Casimir bounds for a Heisenberg magnet on an infinite decorated chain of four sites per cell

Site i has spin sᵢ and spin vector Sᵢ (ħ = 1). H is the sum of h over all shifts of the site numbers by multiples of 4. Enclose the ground-state energy per cell, e₀, for
  (a) h = 3S₁·S₄ + 2S₁·S₅ − S₂·S₃ + 3S₃·S₄ − S₄·S₆, with all spins 1/2
  (b) h = S₁·S₄ + S₁·S₅ + S₂·S₃ + S₃·S₄ + S₄·S₆, with all spins 3/2
  (c) h = 5S₁·S₄ + 3S₁·S₅ + 5S₂·S₃ + 2S₃·S₄ + 2S₄·S₆, with all spins 1/2
  (d) h = S₁·S₄ + 3S₁·S₅ + S₂·S₃ + 3S₃·S₄ + 2S₄·S₆, with all spins 3/2

Bounds are rounded outwards (lower ones down, upper ones up). Percentages come from the rounded numbers as printed.

(a) Giving each term its own lowest eigenvalue, e₀ ≥ −13/2. Larger blocks can do better, and the addition of angular momenta solves some of them. Translates of a term count as the same term.

If the spins of two groups of sites add up to p ≥ q, the scalar product of their spin vectors is at least −q(p + 1). Allowing stars (a site with some of its neighbours), write h as the sum of the left sides in
  −S₂·S₃ ≥ −1/4
  −S₄·S₆ ≥ −1/4
  S₃·S₄ ≥ −(1/2)·(3/2) = −3/4
  S₅·(S₁ + S₈ + S₉) ≥ −(1/2)·(5/2) = −5/4
  2S₄·(S₁ + S₃) ≥ −2·(1/2)·2 = −2
The shared terms add up: 1 + 2 = 3 for S₃·S₄, S₁·S₄; 1·2 = 2 for S₁·S₅. So e₀ ≥ −9/2 = −4.5.

For an upper bound, take the state, repeated every eight sites, with
  S₁ + S₃ (spin 1) and S₄ coupled to spin 1/2 down, with scalar product −1 and ⟨S₁ᶻ⟩ = ⟨S₃ᶻ⟩ = −1/3, ⟨S₄ᶻ⟩ = 1/6
  S₅ + S₇ (spin 1) and S₈ coupled to spin 1/2 up, with scalar product −1 and ⟨S₅ᶻ⟩ = ⟨S₇ᶻ⟩ = 1/3, ⟨S₈ᶻ⟩ = −1/6
  S₂ᶻ = −1/2, S₆ᶻ = 1/2
In a group of sites at its largest spin p, Sᵢ acts as sᵢ/p times the group's spin, and an inner bond gives sᵢsⱼ. The moments follow from a rule: if spins p and q are coupled to total spin S with Sᶻ = S, the first has the mean z component [S(S+1) + p(p+1) − q(q+1)]/(2S + 2). A bond between separate factors of the state gives ⟨Sᵢᶻ⟩⟨Sⱼᶻ⟩. Two cells give e₀ ≤ [3·(−1/2) + 2·(−1/3)·(1/3) − (−1/2)·(−1/3) + 3·(−1/2) − (1/6)·(1/2) + 3·(−1/2) + 2·(1/3)·(−1/3) − (1/2)·(1/3) + 3·(−1/2) − (−1/6)·(−1/2)]/2 = −125/36 ≤ −3.4722.

Hence −4.5 ≤ e₀ ≤ −3.4722, a gap of 30% of the trial energy's depth below the spectrum's mean (at 0). A ring of 12 sites gives −3.649 (uncertified).

(b) Term by term, e₀ ≥ −75/4.

Allowing stars, write h as the sum of the left sides in
  (1/2)S₅·(S₁ + S₈ + S₉) ≥ −(1/2)·(3/2)·(11/2) = −33/8
  (1/2)S₆·(S₄ + S₇) ≥ −(1/2)·(3/2)·4 = −3
  (1/2)S₃·(S₂ + S₄) ≥ −3
  (1/2)S₄·(S₁ + S₃ + S₆) ≥ −33/8
Here (1/2)·2 = 1 for S₁·S₅; 1/2 + 1/2 = 1 for S₁·S₄, S₄·S₆, S₂·S₃, S₃·S₄. So e₀ ≥ −57/4 = −14.25.

For an upper bound, take the state, repeated every eight sites, with
  S₃ and S₂ + S₄ (spin 3) coupled to spin 3/2 down, with scalar product −6 and ⟨S₂ᶻ⟩ = ⟨S₄ᶻ⟩ = −6/5, ⟨S₃ᶻ⟩ = 9/10
  S₇ and S₆ + S₈ (spin 3) coupled to spin 3/2 up, with scalar product −6 and ⟨S₆ᶻ⟩ = ⟨S₈ᶻ⟩ = 6/5, ⟨S₇ᶻ⟩ = −9/10
  S₁ᶻ = 3/2, S₅ᶻ = −3/2
Two cells give e₀ ≤ [(3/2)·(−6/5) + (3/2)·(−3/2) − 3 − 3 + (−6/5)·(6/5) + (−3/2)·(6/5) + (−3/2)·(3/2) − 3 − 3 + (6/5)·(−6/5)]/2 = −11.49.

Hence −14.25 ≤ e₀ ≤ −11.49, a gap of 24% of the trial energy's depth below the spectrum's mean (at 0).

(c) Term by term, e₀ ≥ −51/4.

Allowing stars, write h as the sum of the left sides in
  (3/2)S₁·S₄ ≥ −(3/2)·(1/2)·(3/2) = −9/8
  5S₂·S₃ ≥ −5·(1/2)·(3/2) = −15/4
  (3/2)S₅·(S₁ + S₈ + S₉) ≥ −(3/2)·(1/2)·(5/2) = −15/8
  2S₄·(S₁ + S₃ + S₆) ≥ −2·(1/2)·(5/2) = −5/2
Here 3/2 + 3/2 + 2 = 5 for S₁·S₄; (3/2)·2 = 3 for S₁·S₅. So e₀ ≥ −37/4 = −9.25.

For an upper bound, take the state, repeated every four sites, with
  the singlets S₁·S₄ = S₂·S₃ = −3/4
This gives ⟨h⟩ = 5·(−3/4) + 5·(−3/4) = −15/2 = −7.5.

Hence −9.25 ≤ e₀ ≤ −7.5, a gap of 23% of the trial energy's depth below the spectrum's mean (at 0). A ring of 12 sites gives −7.872.

(d) Term by term, e₀ ≥ −75/2.

Allowing stars, write h as the sum of the left sides in
  (1/2)S₅·(S₁ + S₉) ≥ −(1/2)·(3/2)·4 = −3
  S₅·(S₁ + S₈ + S₉) ≥ −(3/2)·(11/2) = −33/4
  S₃·(S₂ + S₄) ≥ −(3/2)·4 = −6
  2S₄·(S₃ + S₆) ≥ −2·(3/2)·4 = −12
Here (1/2)·2 + 1·2 = 3 for S₁·S₅; 1 + 2 = 3 for S₃·S₄. So e₀ ≥ −117/4 = −29.25.

For an upper bound, take the state, repeated every eight sites, with
  S₃ + S₆ (spin 3) and S₄ coupled to spin 3/2 up, with scalar product −6 and ⟨S₃ᶻ⟩ = ⟨S₆ᶻ⟩ = 6/5, ⟨S₄ᶻ⟩ = −9/10
  S₇ + S₁₀ (spin 3) and S₈ coupled to spin 3/2 down, with scalar product −6 and ⟨S₇ᶻ⟩ = ⟨S₁₀ᶻ⟩ = −6/5, ⟨S₈ᶻ⟩ = 9/10
  S₁ᶻ = 3/2, S₅ᶻ = −3/2
Two cells give e₀ ≤ [(3/2)·(−9/10) + 3·(3/2)·(−3/2) + (−6/5)·(6/5) + 3·(−3) + 2·(−3) + (−3/2)·(9/10) + 3·(−3/2)·(3/2) + (6/5)·(−6/5) + 3·(−3) + 2·(−3)]/2 = −24.54.

Hence −29.25 ≤ e₀ ≤ −24.54, a gap of 19% of the trial energy's depth below the spectrum's mean (at 0).